The equation of state of the depleted Kondo model on a chain with triangles, four-rings and four sites per cell

Spin-½ electrons move on an infinite one-dimensional lattice with sites A, B, C and D in each cell. Each site i of kind A or C also has a localized spin ½, labelled i′. Each cell's bonds, with the far end's cell offset in brackets, are of five types:
  α: A–B, B–C
  β: A–C
  γ: A–D, C–D
  δ: B–D
  ζ: B–A(1), C–B(1)
Coordination numbers are 4 for A and C, 5 for B, and 3 for D.

  H = −Σ_bonds t T_ij + Σ_sites J_K S_i·S_i′,

with T_ij = Σ_σ (c†_iσ c_jσ + h.c.), n_i = n_i↑ + n_i↓ and S_i the spin at i. Here t = 1; J_K = 1 on A and C; J_K = 0 on B and D. Let e(n) be the ground-state energy per site at n electrons per site. What do bounds on it prove about the chemical potential, the charge gap at n = 1/2 and phase separation?

Bounds are rounded outwards (lower ones down, upper ones up), and the lines' intercepts down. Percentages come from the printed numbers.

Lower bounds come from Anderson's argument. In a symmetry-averaged state equivalent terms have equal means, so one cell of H − μ Σ n_i has the same mean as any cluster operator h with the same total coefficient for each type of term. That mean is at least the lowest level of h over all particle numbers, or the sum of these if several clusters share h. The equivalent sites are A ~ C. The coefficients are optimized on the sites A0 B0 D0 (I) and A0 C0 B1 (II), and then on A0 B0 C0 D0 B1, there with T_ij and S_i·S_j allowed on further pairs, in 0.6 s a point. Sites are named by position, so B1 is site B of cell 1. Upper bounds are from matrix-product states of bond dimension up to 56. The gap between the two is given relative to the energy that the upper bound gains over uncorrelated sites, filled at random so as to minimize just the on-site terms.

At n = 1/2, with sites numbered from 1 as listed, the coefficients on three sites, at μ = −3.83, round to
  h on I = −2 T_12 − 2 T_13 − T_23 + 0.36 S_1·S_1′ + 3.76 n_1 + 2.38 n_2 + 3.83 n_3.
  h on II = −T_12 − 2 T_23 + 0.49 S_1·S_1′ + 1.15 S_2·S_2′ + 0.79 n_1 + 3.11 n_2 + 1.45 n_3.
With 0, 1, 2, … electrons the lowest levels are about 0.00, −0.191, −0.192, 3.87, 7.97, 13.79, 19.94 on I; 0.00, −0.548, −0.550, 0.19, 1.41, 5.45, 10.70 on II. The proved minima give e ≥ [−0.1925 − 0.5499 − 3.83 × 2]/4 ≥ −2.101.

The table's other lower bounds, including all those on 5 sites, come from separate certificates that are not shown. Unless stated otherwise, what follows uses the better lower bound in each row. Each certificate holds at every density, as a line of slope μ below e(n).
n | lower bound, 3 sites | lower bound, 5 sites | upper bound | uncorrelated sites | gap | the better bound's line
1/4 | −1.101 | −1.067 | −0.952 | −0.188 | 15% | −0.103 − 3.858n
1/2 | −2.101 | −1.779 | −1.578 | −0.375 | 17% | −1.182 − 1.194n
3/4 | −2.731 | −1.936 | −1.684 | −0.375 | 19% | −1.828 − 0.145n
1 | −2.543 | −1.904 | −1.597 | −0.375 | 25% | −2.695 + 0.791n
5/4 | −2.263 | −1.638 | −1.406 | −0.375 | 23% | −3.225 + 1.269n
3/2 | −1.752 | −1.253 | −1.096 | −0.375 | 22% | −4.148 + 1.93n
7/4 | −0.951 | −0.710 | −0.627 | −0.188 | 19% | −5.658 + 2.827n
Exactly, e(0) = 0 and e(2) = 0.

Since e is convex, its slopes on either side of n lie between those of any chords to a lower and a higher density. The best chords give:
  n = 1/4: μ ≥ (−1.067 − 0)/0.25 ≥ −4.27 and μ ≤ (−1.578 + 1.067)/0.25 ≤ −2.04
  n = 1/2: μ ≥ (−1.779 + 0.952)/0.25 ≥ −3.31 and μ ≤ (−1.597 + 1.779)/0.5 ≤ 0.37
  n = 3/4: μ ≥ (−1.936 + 1.578)/0.25 ≥ −1.44 and μ ≤ (−1.406 + 1.936)/0.5 ≤ 1.06
  n = 1: μ ≥ (−1.904 + 1.578)/0.5 ≥ −0.66 and μ ≤ (−1.096 + 1.904)/0.5 ≤ 1.62
  n = 5/4: μ ≥ (−1.638 + 1.684)/0.5 ≥ 0.09 and μ ≤ (−0.627 + 1.638)/0.5 ≤ 2.03
  n = 3/2: μ ≥ (−1.253 + 1.597)/0.5 ≥ 0.68 and μ ≤ (−0.627 + 1.253)/0.25 ≤ 2.51
  n = 7/4: μ ≥ (−0.710 + 1.096)/0.25 ≥ 1.54 and μ ≤ (0 + 0.710)/0.25 ≤ 2.84
The charge gap at n = 1/2, the jump of the slope, is at most 0.37 + 3.31 = 3.68. Chords cannot show that it is positive.

If two densities coexist, e is linear between them. That rules out these pairs, and any that enclose them:
  0 and 1/2: mixed with weights 1/2 and 1/2, they have energy at least −0.890, but e(1/4) ≤ −0.952;
  1/4 and 3/4: mixed with weights 1/2 and 1/2, they have energy at least −1.502, but e(1/2) ≤ −1.578;
  1/2 and 3/2: mixed with weights 1/2 and 1/2, they have energy at least −1.516, but e(1) ≤ −1.597;
  3/4 and 7/4: mixed with weights 1/2 and 1/2, they have energy at least −1.323, but e(5/4) ≤ −1.406;
  3/2 and 2: mixed with weights 1/2 and 1/2, they have energy at least −0.6265, but e(7/4) ≤ −0.627.

At a given μ the density minimizes e − μn. A line a + sn and a trial value Φ of e − μn then require a + (s − μ)n ≤ Φ.
  At μ = −2.5 the state with n = 1/2 reaches −0.328, so n ≥ (−0.328 + 0.103)/(−3.858 + 2.5) ≥ 0.16 and n ≤ (−0.328 + 1.828)/(−0.145 + 2.5) ≤ 0.64.
  At μ = −1 the state with n = 1/2 reaches −1.078, so n ≥ (−1.078 + 0.103)/(−3.858 + 1) ≥ 0.34 and n ≤ (−1.078 + 1.828)/(−0.145 + 1) ≤ 0.88.
  At μ = 0 the state with n = 3/4 reaches −1.684, so n ≥ (−1.684 + 1.182)/(−1.194) ≥ 0.42 and n ≤ (−1.684 + 3.225)/1.269 ≤ 1.22.
  At μ = 1.5 the state with n = 3/2 reaches −3.346, so n ≥ (−3.346 + 1.828)/(−0.145 − 1.5) ≥ 0.92 and n ≤ (−3.346 + 5.658)/(2.827 − 1.5) ≤ 1.75.